The minimal polynomial of four Pauli strings on four qubits

Each site has a spin ½ with Pauli matrices X, Y, Z, and a string is a product of these. Without writing a matrix, find the lowest eigenvalue E₀ of
  (a) H = Y₁X₂ + X₁Y₃ + X₂Y₃ + 2Z₁X₂Z₄
  (b) H = −Y₁X₂ − 2X₁Y₃ − X₂Y₃ − 3Z₁X₂Z₄
  (c) H = −Y₁X₂ − X₁Y₃ − X₂Y₃ − Z₁X₂Z₄
  (d) H = −Y₁X₂ + X₁Y₃ − 2X₂Y₃ − Z₁X₂Z₄

(a) In H², only commuting pairs leave cross terms:
  2(Y₁X₂)(X₂Y₃) = 2Y₁Y₃
  2(X₁Y₃)(X₂Y₃) = 2X₁X₂
  2(X₂Y₃)(2Z₁X₂Z₄) = 4Z₁Y₃Z₄
Multiplying on,
  H² = 7 + 2Y₁Y₃ + 2X₁X₂ + 4Z₁Y₃Z₄
  H³ = 9Y₁X₂ + 9X₁Y₃ + 19X₂Y₃ + 18Z₁X₂Z₄
  H⁴ = 73 + 28Y₁Y₃ + 28X₁X₂ + 56Z₁Y₃Z₄

Try H⁴ = a + bH + cH² + dH³. Four of the coefficients require
  Y₁Y₃: 2c = 28
  constant: a + 7c = 73
  Y₁X₂: b + 9d = 0
  X₂Y₃: b + 19d = 0
The only solution is a = −25, b = 0, c = 14, d = 0, and it fits every string. No lower degree works, so the eigenvalues are exactly the roots of x⁴ − 14x² + 25 = (x² − 2x − 5)(x² + 2x − 5). The factor x² + 2x − 5 first vanishes at −1 − √6 ≈ −3.45 and x² − 2x − 5 first vanishes at 1 − √6 ≈ −1.45. The lowest root is −1 − √6 ≈ −3.4495.

Dividing out that root leaves q(x) = x³ + (−1 − √6)x² + (−7 + 2√6)x − 5 + 5√6, with q(E₀) = −48 − 8√6, and the projector on the lowest level is
  q(H)/q(E₀) = (1/4)[1 − (√6/6)Y₁X₂ − (√6/6)X₁Y₃ − X₂Y₃ − (√6/3)Z₁X₂Z₄ + (√6/6)Y₁Y₃ + (√6/6)X₁X₂ + (√6/3)Z₁Y₃Z₄].
Its trace is 16·(1/4) = 4, the number of ground states, and each coefficient in the bracket is that string's mean over them. As a check, ⟨H⟩ = −√6/6 − √6/6 − 1 + 2·(−√6/3) = −1 − √6.

(b) The cross terms are
  2(−Y₁X₂)(−X₂Y₃) = 2Y₁Y₃
  2(−2X₁Y₃)(−X₂Y₃) = 4X₁X₂
  2(−X₂Y₃)(−3Z₁X₂Z₄) = 6Z₁Y₃Z₄
Multiplying on,
  H² = 15 + 2Y₁Y₃ + 4X₁X₂ + 6Z₁Y₃Z₄
  H³ = −17Y₁X₂ − 34X₁Y₃ − 43X₂Y₃ − 51Z₁X₂Z₄
  H⁴ = 281 + 60Y₁Y₃ + 120X₁X₂ + 180Z₁Y₃Z₄

Try H⁴ = a + bH + cH² + dH³. Four of the coefficients require
  Y₁Y₃: 2c = 60
  constant: a + 15c = 281
  Y₁X₂: −b − 17d = 0
  X₂Y₃: −b − 43d = 0
The only solution is a = −169, b = 0, c = 30, d = 0, which fits every string and gives x⁴ − 30x² + 169 = (x² − 2x − 13)(x² + 2x − 13). The factor x² + 2x − 13 first vanishes at −1 − √14 ≈ −4.74 and x² − 2x − 13 first vanishes at 1 − √14 ≈ −2.74. The lowest root is −1 − √14 ≈ −4.7417.

Now q(x) = x³ + (−1 − √14)x² + (−15 + 2√14)x − 13 + 13√14, with q(E₀) = −112 − 8√14, and
  q(H)/q(E₀) = (1/4)[1 + (√14/14)Y₁X₂ + (√14/7)X₁Y₃ + X₂Y₃ + (3√14/14)Z₁X₂Z₄ + (√14/14)Y₁Y₃ + (√14/7)X₁X₂ + (3√14/14)Z₁Y₃Z₄].
Its trace is 16·(1/4) = 4. As a check, ⟨H⟩ = −√14/14 − 2·(√14/7) − 1 − 3·(3√14/14) = −1 − √14.

(c) The cross terms are
  2(−Y₁X₂)(−X₂Y₃) = 2Y₁Y₃
  2(−X₁Y₃)(−X₂Y₃) = 2X₁X₂
  2(−X₂Y₃)(−Z₁X₂Z₄) = 2Z₁Y₃Z₄
Multiplying on,
  H² = 4 + 2Y₁Y₃ + 2X₁X₂ + 2Z₁Y₃Z₄
  H³ = −6Y₁X₂ − 6X₁Y₃ − 10X₂Y₃ − 6Z₁X₂Z₄
  H⁴ = 28 + 16Y₁Y₃ + 16X₁X₂ + 16Z₁Y₃Z₄

Try H⁴ = a + bH + cH² + dH³. Four of the coefficients require
  Y₁Y₃: 2c = 16
  constant: a + 4c = 28
  Y₁X₂: −b − 6d = 0
  X₂Y₃: −b − 10d = 0
The only solution is a = −4, b = 0, c = 8, d = 0, which fits every string and gives x⁴ − 8x² + 4 = (x² − 2x − 2)(x² + 2x − 2). The factor x² + 2x − 2 first vanishes at −1 − √3 ≈ −2.73 and x² − 2x − 2 first vanishes at 1 − √3 ≈ −0.73. The lowest root is −1 − √3 ≈ −2.7321.

Now q(x) = x³ + (−1 − √3)x² + (−4 + 2√3)x − 2 + 2√3, with q(E₀) = −24 − 8√3, and
  q(H)/q(E₀) = (1/4)[1 + (√3/3)Y₁X₂ + (√3/3)X₁Y₃ + X₂Y₃ + (√3/3)Z₁X₂Z₄ + (√3/3)Y₁Y₃ + (√3/3)X₁X₂ + (√3/3)Z₁Y₃Z₄].
Its trace is 16·(1/4) = 4. As a check, ⟨H⟩ = −√3/3 − √3/3 − 1 − √3/3 = −1 − √3.

(d) The cross terms are
  2(−Y₁X₂)(−2X₂Y₃) = 4Y₁Y₃
  2(X₁Y₃)(−2X₂Y₃) = −4X₁X₂
  2(−2X₂Y₃)(−Z₁X₂Z₄) = 4Z₁Y₃Z₄
Multiplying on,
  H² = 7 + 4Y₁Y₃ − 4X₁X₂ + 4Z₁Y₃Z₄
  H³ = −15Y₁X₂ + 15X₁Y₃ − 26X₂Y₃ − 15Z₁X₂Z₄
  H⁴ = 97 + 56Y₁Y₃ − 56X₁X₂ + 56Z₁Y₃Z₄

Try H⁴ = a + bH + cH² + dH³. Four of the coefficients require
  Y₁Y₃: 4c = 56
  constant: a + 7c = 97
  Y₁X₂: −b − 15d = 0
  X₂Y₃: −2b − 26d = 0
The only solution is a = −1, b = 0, c = 14, d = 0, which fits every string and gives x⁴ − 14x² + 1 = (x² − 4x + 1)(x² + 4x + 1). The factor x² + 4x + 1 first vanishes at −2 − √3 ≈ −3.73 and x² − 4x + 1 first vanishes at 2 − √3 ≈ 0.27. The lowest root is −2 − √3 ≈ −3.7321.

Now q(x) = x³ + (−2 − √3)x² + (−7 + 4√3)x + 2 − √3, with q(E₀) = −48 − 32√3, and
  q(H)/q(E₀) = (1/4)[1 + (√3/3)Y₁X₂ − (√3/3)X₁Y₃ + X₂Y₃ + (√3/3)Z₁X₂Z₄ + (√3/3)Y₁Y₃ − (√3/3)X₁X₂ + (√3/3)Z₁Y₃Z₄].
Its trace is 16·(1/4) = 4. As a check, ⟨H⟩ = −√3/3 − √3/3 − 2 − √3/3 = −2 − √3.